He⁺ in a spherical cavity with a harmonic potential: Temple and Lehmann bounds

In atomic units, H = −½∇² − 2/r + 0.00125r² acts in the 3D continuum region r < 6, with ψ = 0 at r = 6. Enclose E, the lowest level with ℓ = 2. Levels are counted within that sector.

Bounds, including intermediate ones, are rounded outwards (lower ones down, upper ones up). Gaps and percentages come from the printed numbers.

If E < ρ ≤ E₂, the second level, then (H − E)(H − ρ) ≥ 0. That gives Temple's E ≥ ⟨H⟩ − variance/(ρ − ⟨H⟩) whenever ⟨H⟩ < ρ. The term 0.00125r² is at least 0. Removing the wall at r = 6 lowers every level, to the Coulomb level n = 2 + 2 = 4, so E₂ ≥ −2²/(2·4²) = −0.1250. A share 0.44 of the kinetic energy holds −2/r above its level n = 3, −(2/9)/0.44. The other 0.56 sees the empty cavity, whose second level exceeds 1.148, so E₂ ≥ 0.56·1.148 − (2/9)/0.44 ≥ 0.1378. The tangent 2/r ≤ 2/r² + 1/2 turns the empty cavity's Bessel order 5/2 into 3/2. That function's second positive zero exceeds 7.725, so E₂ ≥ 7.725²/72 − 1/2 ≥ 0.3288. Rounding down, take ρ = 0.32.

Put r = 6x and write the radial function as r² f(x). On 0 < x < 1,
  Hf = [−25x f″ − 150f′ − (600 − 81x³)f]/(1800x).
The measure is x⁶ dx, and f needs f(1) = 0. The first three basis functions are
  f₁ = 1 − x,  Hf₁ = −(1/4)/x + 1/3 + (9/200)x² − (9/200)x³
  f₂ = x − x²,  Hf₂ = −(1/12)/x − 5/36 + (1/3)x + (9/200)x³ − (9/200)x⁴
  f₃ = x² − x³,  Hf₃ = −7/36 + (1/3)x² + (9/200)x⁴ − (9/200)x⁵
i, j | ⟨fᵢ, fⱼ⟩ | ⟨fᵢ, Hfⱼ⟩ | ⟨Hfᵢ, Hfⱼ⟩
1, 1 | 1/252 | 1/11000 | 12381/20020000
1, 2 | 1/360 | 971/4158000 | 173573/240240000
2, 2 | 1/495 | 2749/8108100 | 2014351/2316600000
1, 3 | 1/495 | 877/3088800 | 1180637/1474200000
2, 3 | 1/660 | 12029/32432400 | ≈9.84174292e-4
3, 3 | 1/858 | 4031/10135125 | ≈0.00113220454

Alone, f₁ has ⟨H⟩ = 63/2750 ≈ 0.023 and variance 0.1553. Subtracting 0.1553/0.297 ≈ 0.523 gives E ≥ −0.500.
The 2×2 secular equation ε² − 0.770730ε − 0.0788760 ≈ 0 has roots −0.091481 and 0.86222 (rounded up), so E ≤ −0.091481. Lehmann's vector, which maximizes the Temple bound, is near
  f = 4f₁ − 3f₂ = 4 − 7x + 3x²,
  Hf = −(3/4)/x + 7/4 − x + (9/50)x² − (63/200)x³ + (27/200)x⁴,
with ⟨H⟩ = −4949/67600 ≈ −0.0732 and variance 0.02001. Subtracting 0.02001/0.3932 ≈ 0.0509 gives E ≥ −0.1241.
The 3×3 secular equation ε³ − 2.68136ε² + 0.806563ε + 0.119713 ≈ 0 has roots −0.10804, 0.47970 and 2.3098 (rounded up), so E ≤ −0.10804. Lehmann's vector is near
  f = 10f₁ − 15f₂ + 6f₃ = 10 − 25x + 21x² − 6x³,
  Hf = −(5/4)/x + 17/4 − 5x + (49/20)x² − (9/8)x³ + (189/200)x⁴ − (27/100)x⁵,
with ⟨H⟩ = −6877/66875 ≈ −0.10283 and variance 0.004568. Subtracting 0.004568/0.4228 ≈ 0.01080 gives E ≥ −0.1137.

More polynomials close the gap, which is given relative to Δ = E₂ − E ≈ 0.566:
functions | Ritz upper | Temple with Ritz's vector | Lehmann lower | gap/Δ | seconds
1 | 0.03 | −0.50 | −0.50 | 0.94 | 0.002
2 | −0.091 | −0.191 | −0.122 | 0.055 | 0.002
3 | −0.1080 | −0.1253 | −0.1134 | 0.0095 | 0.004
4 | −0.10949 | −0.11082 | −0.11008 | 0.0010 | 0.004
6 | −0.10955656 | −0.10955795 | −0.10955718 | 1.1e-6 | 0.009
8 | −0.10955659003 | −0.10955659057 | −0.10955659026 | 4.1e-10 | 0.01

The lower bound that each floor gives, with three functions (the last is min Hψ/ψ for a polynomial with one node):
floor | ρ | Lehmann
free atom | −0.125 | no bound
shared kinetic energy | 0.1378 | −0.11931
inverse-square tangent | 0.3288 | −0.11314
local energy | 0.456 | −0.10997
At ρ = 0.32, raising the lower bound from −0.1134 to −0.10955659026 closes 71% of the 3-function gap.

Local-energy bounds on the lowest level at four values of ℓ:
ℓ | lower | upper
0 | −1.99907 | −1.99906
1 | −0.48506 | −0.48505
2 | −0.10956 | −0.10955
3 | 0.17448 | 0.17449
So E lies above the lowest levels of ℓ = 0 and 1, and below every level of ℓ = 3.